Where Temple's bound loses for ¹A₁, ³B₂ and ¹B₂ in BeH₄⁶⁺ (twisted bow tie, R = 1.5 bohr)

Two electrons move in the continuum around fixed nuclei: the equilateral triangles Be–H(1)–H(2) and Be–H(3)–H(4), of side R, point in opposite directions from Be, in perpendicular planes, where R = 1.5. In atomic units Ĥ = h₁ + h₂ + 1/r₁₂, with h = −∇²/2 − 4/r_Be − 1/r_H(1) − 1/r_H(2) − 1/r_H(3) − 1/r_H(4). Energies omit the nuclear repulsion, 2·1/1.5 + 4·4/1.5 + 4·1/2.8062 ≈ 13.425. The point group is D2d, with Be at (0, 0, 0) and H(1) at (0.53, −0.53, 1.30) and the others placed by symmetry. In each of the sectors ¹A₁ (totally symmetric), ³B₂ (transforming like z) and ¹B₂, the levels are E₀ ≤ E₁ ≤ …, with each multiplet counted once. How is a trial function's residual spread over kinetic energy, and what does weighting it gain?

Bounds are rounded outwards (lower ones and ρ down, upper ones up), and gaps and percentages come from the printed numbers. Gaps, w and w·m are rounded up, and shares of ‖r‖² down.

Certified lower bounds on the levels of h include −10.669 (1a₁), −4.968 (1b₂), −4.655 (2a₁), −3.158 (3a₁), −2.871 (2b₂) and −2.696 (3b₂). Their sums bound the levels of Ĥ, as the repulsion is positive. Bazley's projection, 1/r₁₂ ≥ (Q r₁₂ Q)⁻¹ with Q spanned by the pairs of 38 orbitals, restores part of it:

sector | some low configurations without repulsion | Bazley's E₀ ≥ | Bazley's E₁ ≥
¹A₁ | (1a₁)² −21.338, 1a₁ 2a₁ −15.324, 1a₁ 3a₁ −13.827 | −19.201 | −14.431
³B₂ | 1a₁ 1b₂ −15.637, 1a₁ 2b₂ −13.540, 1a₁ 3b₂ −13.365 | −14.770 | −12.899
¹B₂ | 1a₁ 1b₂ −15.637, 1a₁ 2b₂ −13.540, 1a₁ 3b₂ −13.365 | −14.699 | −12.855

For a normalized ψ of K symmetrized correlated Gaussians, λ = ⟨Ĥ⟩ is an upper bound and r = (Ĥ − λ)ψ is the residual. If λ < ρ ≤ E₁, then (Ĥ − E₀)(Ĥ − ρ) ≥ 0, which gives Temple's E₀ ≥ λ − ‖r‖²/(ρ − λ). Even with half its kinetic energy, h is certified to stay above −21. So with T the electrons' kinetic energy and any s > 0, Ĥ + c ≥ (T + s)/2 for c = 42 + s/2. Dividing the product by Ĥ + c discounts the residual's short wavelengths, and gives the weighted bound E₀ ≥ λ − μ(ρ + c)/(ρ − λ) for a certified μ ≥ 2⟨r|(T + s)⁻¹|r⟩. Both norms are rounded up far enough to cover the rounding of λ.

Both norms come from m(t) = ⟨r|exp(−tT)|r⟩, in which kinetic energies above about 1/t are damped: ‖r‖² = m(0), and μ must be at least 2∫exp(−st)m(t)dt over t > 0. That integrand is convex, so trapezoids overestimate it, and any μ ≥ Σ w·m will do. The weight w is exp(−st) times the lengths of the intervals beside t, with 2/s for the unbounded one. Each sector's first table has m for several bases, and that sum for the largest, all rounded up. Its second compares some smaller bases' gaps with their error, estimated by the height δ of their λ above the best one.

¹A₁ has ρ = −14.431, s = 10 and c = 47:

t | m, K = 8 | m, K = 32 | m, K = 128 | w | w·m
0 | 39.5 | 5.52 | 1.01 | 2.00×10⁻⁷ | 2.02×10⁻⁷
2×10⁻⁷ | not computed | not computed | 0.0615 | 1.00×10⁻⁶ | 6.15×10⁻⁸
1×10⁻⁶ | not computed | not computed | 0.0102 | 4.80×10⁻⁶ | 4.90×10⁻⁸
5×10⁻⁶ | not computed | 0.542 | 0.00250 | 1.90×10⁻⁵ | 4.75×10⁻⁸
2×10⁻⁵ | 21.4 | 0.198 | 0.000935 | 9.50×10⁻⁵ | 8.89×10⁻⁸
0.0001 | 9.28 | 0.0632 | 0.000339 | 0.000480 | 1.63×10⁻⁷
0.0005 | 2.11 | 0.0161 | 0.000110 | 0.00190 | 2.09×10⁻⁷
0.002 | 0.617 | 0.00425 | 3.27×10⁻⁵ | 0.00932 | 3.05×10⁻⁷
0.01 | 0.105 | 0.000845 | 5.27×10⁻⁶ | 0.0435 | 2.30×10⁻⁷
0.05 | 0.0162 | 0.000119 | 4.84×10⁻⁷ | 0.116 | 5.62×10⁻⁸
0.2 | 0.00249 | 1.37×10⁻⁵ | 4.65×10⁻⁸ | 0.0474 | 2.21×10⁻⁹

The sum is at most 1.42×10⁻⁶. With μ = 1.42×10⁻⁶ and λ = −18.9927597 the gap is 1.42×10⁻⁶·32.569/4.5617597 ≤ 0.0000102, against Temple's 1.01/4.5617597 ≤ 0.222. So E₀ ∈ [−18.9927699, −18.9927597].

K | λ | δ | ‖r‖² | μ | Temple gap/δ | weighted gap/δ
1 | −17.589 | 1.40 | 135 | 2.50 | 31 | 18
2 | −18.654 | 0.339 | 119 | 0.710 | 83 | 16
4 | −18.903 | 0.0898 | 83.3 | 0.200 | 207 | 16
16 | −18.9917 | 0.00106 | 17.3 | 0.00268 | 3579 | 18

³B₂ has ρ = −12.899, s = 10 and c = 47:

t | m, K = 8 | m, K = 32 | m, K = 128 | w | w·m
0 | 25.0 | 5.43 | 1.05 | 1.00×10⁻⁶ | 1.05×10⁻⁶
1×10⁻⁶ | not computed | not computed | 0.0626 | 5.00×10⁻⁶ | 3.13×10⁻⁷
5×10⁻⁶ | not computed | not computed | 0.0222 | 1.90×10⁻⁵ | 4.22×10⁻⁷
2×10⁻⁵ | not computed | 0.437 | 0.00625 | 9.50×10⁻⁵ | 5.94×10⁻⁷
0.0001 | 6.75 | 0.171 | 0.00165 | 0.000480 | 7.92×10⁻⁷
0.0005 | 1.74 | 0.0485 | 0.000498 | 0.00190 | 9.47×10⁻⁷
0.002 | 0.797 | 0.0159 | 0.000176 | 0.00932 | 1.65×10⁻⁶
0.01 | 0.266 | 0.00411 | 4.59×10⁻⁵ | 0.0435 | 2.00×10⁻⁶
0.05 | 0.0412 | 0.000777 | 7.93×10⁻⁶ | 0.116 | 9.20×10⁻⁷
0.2 | 0.00687 | 0.000103 | 9.57×10⁻⁷ | 0.0474 | 4.54×10⁻⁸

The sum is at most 8.74×10⁻⁶. With μ = 8.74×10⁻⁶ and λ = −14.755598 the gap is 8.74×10⁻⁶·34.101/1.856598 ≤ 0.000161, against Temple's 1.05/1.856598 ≤ 0.566. So E₀ ∈ [−14.755759, −14.755598].

K | λ | δ | ‖r‖² | μ | Temple gap/δ | weighted gap/δ
1 | −13.490 | 1.27 | 72.5 | 1.90 | 97 | 86
2 | −14.449 | 0.307 | 72.4 | 0.544 | 152 | 39
4 | −14.653 | 0.103 | 35.0 | 0.104 | 194 | 20
8 | −14.737 | 0.0186 | 25.0 | 0.0332 | 731 | 33

¹B₂ has ρ = −12.855, s = 10 and c = 47:

t | m, K = 8 | m, K = 32 | m, K = 128 | w | w·m
0 | 22.9 | 6.63 | 0.986 | 1.00×10⁻⁶ | 9.86×10⁻⁷
1×10⁻⁶ | not computed | not computed | 0.0516 | 5.00×10⁻⁶ | 2.58×10⁻⁷
5×10⁻⁶ | not computed | not computed | 0.0194 | 1.90×10⁻⁵ | 3.69×10⁻⁷
2×10⁻⁵ | not computed | 0.659 | 0.00692 | 9.50×10⁻⁵ | 6.58×10⁻⁷
0.0001 | 5.21 | 0.236 | 0.00218 | 0.000480 | 1.05×10⁻⁶
0.0005 | 1.47 | 0.0717 | 0.000661 | 0.00190 | 1.26×10⁻⁶
0.002 | 0.823 | 0.0220 | 0.000219 | 0.00932 | 2.05×10⁻⁶
0.01 | 0.324 | 0.00497 | 5.74×10⁻⁵ | 0.0435 | 2.50×10⁻⁶
0.05 | 0.0548 | 0.00102 | 1.03×10⁻⁵ | 0.116 | 1.20×10⁻⁶
0.2 | 0.0106 | 0.000170 | 1.07×10⁻⁶ | 0.0474 | 5.08×10⁻⁸

The sum is at most 1.04×10⁻⁵. With μ = 1.04×10⁻⁵ and λ = −14.668061 the gap is 1.04×10⁻⁵·34.145/1.813061 ≤ 0.000196, against Temple's 0.986/1.813061 ≤ 0.544. So E₀ ∈ [−14.668257, −14.668061].

K | λ | δ | ‖r‖² | μ | Temple gap/δ | weighted gap/δ
1 | −13.408 | 1.26 | 75.2 | 1.93 | 108 | 95
2 | −14.372 | 0.296 | 73.9 | 0.541 | 165 | 41
4 | −14.578 | 0.0901 | 35.4 | 0.0963 | 228 | 21
8 | −14.647 | 0.0211 | 22.9 | 0.0362 | 606 | 33

At most 2.72 m(t) of ‖r‖² can lie at kinetic energies T < 1/t, so the rest lies higher. That share is shown for the largest basis, using a lower bound on its ‖r‖². The table also gives the factors by which the error and the two norms fall as K grows, and the enclosure's width relative to the ionization energy (the ion's ground energy, from a separate trial function, less this level's upper bound: −10.668 + 18.992 = 8.324 for ¹A₁, −10.668 + 14.755 = 4.087 for ³B₂, −10.668 + 14.668 = 4.000 for ¹B₂).

sector | share of ‖r‖² | K | δ falls by | μ by | ‖r‖² by | width | seconds for the largest basis
¹A₁ | 1 − 2.72·0.0615/0.998 ≥ 83% at T > 5000000 | 2 → 16 | 320 | 265 | 6.9 | 0.00012% | 120
³B₂ | 1 − 2.72·0.0626/1.04 ≥ 83% at T > 1000000 | 2 → 8 | 17 | 16 | 2.9 | 0.0039% | 110
¹B₂ | 1 − 2.72·0.0516/0.985 ≥ 85% at T > 1000000 | 2 → 8 | 14 | 15 | 3.2 | 0.0049% | 120